The Hartree–Fock weight in guanidine, from energy moments

Guanidine, CH₅N₃, has the SMILES NC(N)=N, whose order numbers its heavy atoms. It is held planar, with these (y, z) in Å: N1 (0.84, 0.81), C2 (−0.30, 0.03), N3 (−0.04, −1.32), N4 (−1.52, 0.44), H on N1 (1.77, 0.43), H on N1 (0.76, 1.82), H on N3 (0.88, −1.72), H on N3 (−0.84, −1.94), H on N4 (−1.56, 1.46). Ĥ is the Coulomb Hamiltonian of 8 electrons (24 more are frozen) in 8 orbitals: 1a″² 2a″² 13a′² 3a″² of Hartree–Fock (RHF) in cc-pVDZ, and the span of their 4 most occupied MP2 natural virtuals. Its rounded integrals define a finite-basis problem, not the continuum one. Energies are in mEh, with totals counted from E(RHF) = −204.139 Eh. The Fock levels are 1a″ −556 (35% on C2), 2a″ −409 (52% on N1), 13a′ −404 (85% on N4), 3a″ −332 (62% on N4), 4a″ 394 (56% on C2), 14a′ 926, 5a″ 1033 and 6a″ 1079. Percentages are uncertified weights of orbitals on atoms and, below, of vectors in excitations i → a of the RHF determinant (only the largest are listed).

ψ is the lowest of 924 ¹A′ states (in Cs), with energy E₀. Bound w = |⟨Φ|ψ⟩|², for the RHF determinant Φ, from its Lanczos coefficients a_k (diagonal) and b_k, which encode its energy moments, and a sharp floor under the second level. Bounds are rounded outwards. Widths are taken from the printed bounds; other table entries, intermediate steps and diagnostics use unrounded values.

As exceptions, (V/D)², the share of the variance and the share of the slack come from the printed numbers.

The second ¹A′ level (89% 3a″ → 4a″), rounded down, is β = 409. A verified Cholesky factorization of Ĥ − β plus a rank-one term proves that only ψ lies below it (this step needs the whole matrix, and is not timed below). So w is Φ's whole weight below 409. These are the heaviest excitations in ψ, each with the norm V and mean energy D of its part of ĤΦ, and the first-order weight (V/D)² (all uncertified):
excitation | coupling V | energy D | (V/D)² | weight in ψ
3a″² → 4a″² | 103 | 903 | 0.013 | 0.010
13a′ 3a″ → 4a″ 14a′ | 146 | 1581 | 0.0085 | 0.0058
13a′² → 14a′² | 126 | 1885 | 0.0045 | 0.0033
1a″² → 4a″² | 68 | 1331 | 0.0026 | 0.0023
1a″ 3a″ → 4a″² | 39 | 1128 | 0.0012 | 0.0014

Their V² make up 51% of the variance, b₁² = 326.59². With a₁ = 0, Cantelli's inequality gives w ≥ 409²/(409² + 326.59²) ≈ 0.610. Next, a₂ = 1870.94, so the Ritz values are 935.47 ∓ √(935.47² + 326.59²) = −55.37 and 1926.31. As E₀ is below the first, averaging (Ĥ − 1926.31)² in Φ gives w ≤ (326.59² + 1926.31²)/1981.68² ≈ 0.973 (Gauss). For the other side, the pivots of the Lanczos matrix minus β start from d₁ = −409, with d₂ = 1870.94 − 409 + 326.59²/409 = 1722.7. Closing the chain with a* = β + b₂²/d₂ = 409 + 594.56²/1722.7 = 614.2 makes β an eigenvalue, with the levels −74.5, 409 and 2150.6 (Gauss–Radau) and the lowest eigenvector (1, −0.2280, 0.1969). No spectrum with these moments has less weight below β (Chebyshev–Markov–Stieltjes), so w ≥ 1/(1 + 0.2280² + 0.1969²) ≈ 0.916.

Repeating this for 9 steps (4 ms to find a_k and b_k), the lowest levels also enclose E₀ (Lehmann, Ritz). The last column uses the uncertified w = 0.96189:
k | a_k | b_k | d_k | a* | E₀ ≥ | E₀ ≤ | w ≥ | w ≤ | width/(1 − w)
1 | 0 | 327 | −409 | 148 | −260.8 | 0 | 0.610 | 1 | 10
2 | 1871 | 595 | 1723 | 614 | −74.5 | −55.3 | 0.916 | 0.973 | 1.5
3 | 2464 | 1218 | 1850 | 1211 | −63.7 | −59.5 | 0.950 | 0.967 | 0.45
4 | 2964 | 1289 | 1753 | 1356 | −61.8 | −60.6 | 0.9584 | 0.9635 | 0.13
5 | 3563 | 1704 | 2207 | 1726 | −61.27 | −60.93 | 0.9607 | 0.9626 | 0.050
6 | 3854 | 1858 | 2128 | 2031 | −61.15 | −61.02 | 0.96145 | 0.96220 | 0.020
7 | 4419 | 1888 | 2388 | 1902 | −61.098 | −61.058 | 0.96174 | 0.96203 | 0.0076
8 | 3997 | 1807 | 2095 | 1967 | −61.084 | −61.069 | 0.96184 | 0.96196 | 0.0031
9 | 3623 | 1747 | 1655 | 2253 | −61.0799 | −61.0748 | 0.961873 | 0.961921 | 0.0013

At k = 3, 70% of the slack is in the lower bound, whose spectrum puts 0.022 at 409. The true second level has 0.00045, and the heaviest excited levels have 0.0029 at 790 (61% 3a″² → 4a″²), 0.0023 at 931 (49% 1a″ 3a″ → 4a″²) and 0.0028 at 1356 (22% 2a″ 3a″ → 4a″ 5a″), uncertified. Lowering β to 174 or 33 would leave w ≥ 0.917 or 0.750. Knowing E₀ = −61.08 would give Eckart's w ≥ 409/470.08 ≈ 0.870, and Gordon's w ≤ 1/(1 + (61.08/326.59)²) ≈ 0.967, and then [0.9548, 0.9631] at k = 2, [0.9602, 0.9623] at k = 3 and [0.96149, 0.96201] at k = 4.

Varying C2–N3 (moving its two sides rigidly), with new orbitals each time:
C2–N3 | b₁ | a₂ | b₂ | β | w ≥ (Cantelli) | w at k = 2 | w later | heaviest excitation
1.37 Å | 327 | 1871 | 595 | 409 | 0.610 | [0.916, 0.973] | [0.9584, 0.9635] at k = 4 | 1.0% 3a″² → 4a″²
1.50 Å | 327 | 1822 | 590 | 405 | 0.605 | [0.913, 0.971] | [0.9584, 0.9604] at k = 5 | 1.1% 3a″² → 4a″²
1.60 Å | 325 | 1788 | 585 | 401 | 0.603 | [0.910, 0.970] | [0.9570, 0.9591] at k = 5 | 1.1% 3a″² → 4a″²